Quantum free energy of a well with threefold symmetry at T = 1/3

With ħ and Boltzmann's constant 1, H = (p_x² + p_y²)/2 + V on the whole plane, and V = (x² − y² + x)² + (2xy − y)² + (1/8)(x² + y²)². Bound F = −T ln Z, where Z = tr e^(−H/T).

Bounds are rounded outwards (lower ones down, upper ones up), and the gaps between them come from the printed numbers, unless stated otherwise.

Expanded, V = (9/8)x⁴ + (9/4)x²y² + (9/8)y⁴ + 2x³ − 6xy² + x² + y².

Take a Gaussian state centred at 0 with covariances [1/5, 0; 0, 1/5] in position and [59/47, 0; 0, 59/47] in momentum. By Wick, ⟨x⁴⟩ = 3/25, ⟨x²y²⟩ = 1/25, ⟨y⁴⟩ = 3/25, ⟨x³⟩ = 0, ⟨xy²⟩ = 0, ⟨x²⟩ = 1/5 and ⟨y²⟩ = 1/5, so ⟨H⟩ = 59/47 + 27/200 + 9/100 + 27/200 + 1/5 + 1/5 = 2368/1175. The covariances' product has eigenvalues (n + ½)² = 59/235, 59/235, and those Bose occupations give the entropy S = Σ[(n + 1)ln(n + 1) − n ln n] ≈ 0.0167. Any state has ⟨H⟩ − TS ≥ F (Gibbs–Bogoliubov), so F ≤ 2.0098.

Oscillator states |n,m⟩ of frequencies 5/2 and 5/2 have ⟨H⟩ = (27/100)n² + (9/25)nm + (27/100)m² + (21/10)n + (21/10)m + 201/100, whose lowest values are 2.010, 4.380, 4.380, 7.110, 7.290, 7.290. By Peierls's inequality their Boltzmann factors sum to at most Z, so all those with n, m ≤ 17 together give F ≤ 2.0095.

From below, V = (3/8)x² + (3/8)y² − 9/32 + P with P = (x² − y² + x)² + (2xy − y)² + (1/8)(x² + y² − 3/2)² ≥ 0. Dropping P lowers every level, and leaves a harmonic well with floor −9/32 and ω² = 3/4, 3/4. The floor plus Σ T ln(2 sinh(ω/2T)), about −0.28125 + 0.40724 + 0.40724, gives F ≥ 0.5332.

Golden–Thompson, tr e^(A+B) ≤ tr e^A e^B, puts F above its classical value: Z ≤ (T/2π) ∫e^(−V/T). The first factor is 0.05305, and interval arithmetic puts the integral at most 1.2073, so F ≥ 0.9160.

Jensen's inequality for paths about their centroid (Feynman–Hibbs) smears V with variance 1/(12T) = 1/4 into (9/8)x⁴ + (9/4)x²y² + (9/8)y⁴ + 2x³ − 6xy² + (13/4)x² + (13/4)y² + 17/16. The same formula then bounds Z from below, with an integral of at least 0.01303, so F ≤ 2.4257.

Another split, picked for its gap in a larger basis, is V = (3/2)x² + (3/2)y² − 9/2 + P with P = (x² − y² + x)² + (2xy − y)² + (1/8)(x² + y² − 6)². Now keep P, and let Π project on the harmonic well's states of few quanta. The levels of ΠHΠ bound F from above. Replacing P by the smaller PΠ(ΠPΠ)⁻¹ΠP (Bazley–Fox) bounds it from below, and changes only finitely many harmonic levels, so the rest sum exactly. Gaps are relative to the estimated mean energy above V's minimum, Δ ≈ 1.89.
quanta | states | F ≥ | F ≤ | gap/Δ | time
1 | 3 | −0.084 | 2.194 | 121% | <0.01 s
2 | 6 | 1.043 | 2.000 | 51% | <0.01 s
4 | 15 | 1.738 | 1.923 | 9.8% | <0.01 s
6 | 28 | 1.846 | 1.882 | 1.9% | <0.01 s
8 | 45 | 1.8667 | 1.8728 | 0.32% | <0.01 s
12 | 91 | 1.87051 | 1.87092 | 0.022% | 0.03 s
16 | 153 | 1.870706 | 1.870748 | 0.0022% | 0.07 s
22 | 276 | 1.8707272 | 1.8707283 | 5.8×10⁻⁵% | 0.2 s
With 91 states the first levels lie in [1.8730, 1.8735], [3.723, 3.728], [3.723, 3.728], [5.60, 5.63], [6.45, 6.48], [6.45, 6.48]. With the first split, 45 states would leave an unrounded gap of 9.0% of Δ. That split's harmonic bound beats the first row's lower bound.

These are the bounds on F over a range of temperatures, with each simple method's parameters chosen anew.
T | harmonic: F ≥ | classical: F ≥ | 276 states | Gaussian: F ≤ | Peierls: F ≤ | Hibbs: F ≤
2/3 | 0.174 | 1.077 | [1.791, 1.792] | 1.973 | 1.973 | 1.941
1/3 | 0.533 | 0.916 | [1.870, 1.871] | 2.010 | 2.010 | 2.426
1/6 | 0.591 | 0.658 | [1.873, 1.874] | 2.011 | 2.009 | 4.248
1/12 | 0.595 | 0.438 | [1.873, 1.874] | 2.011 | 2.008 | 11.664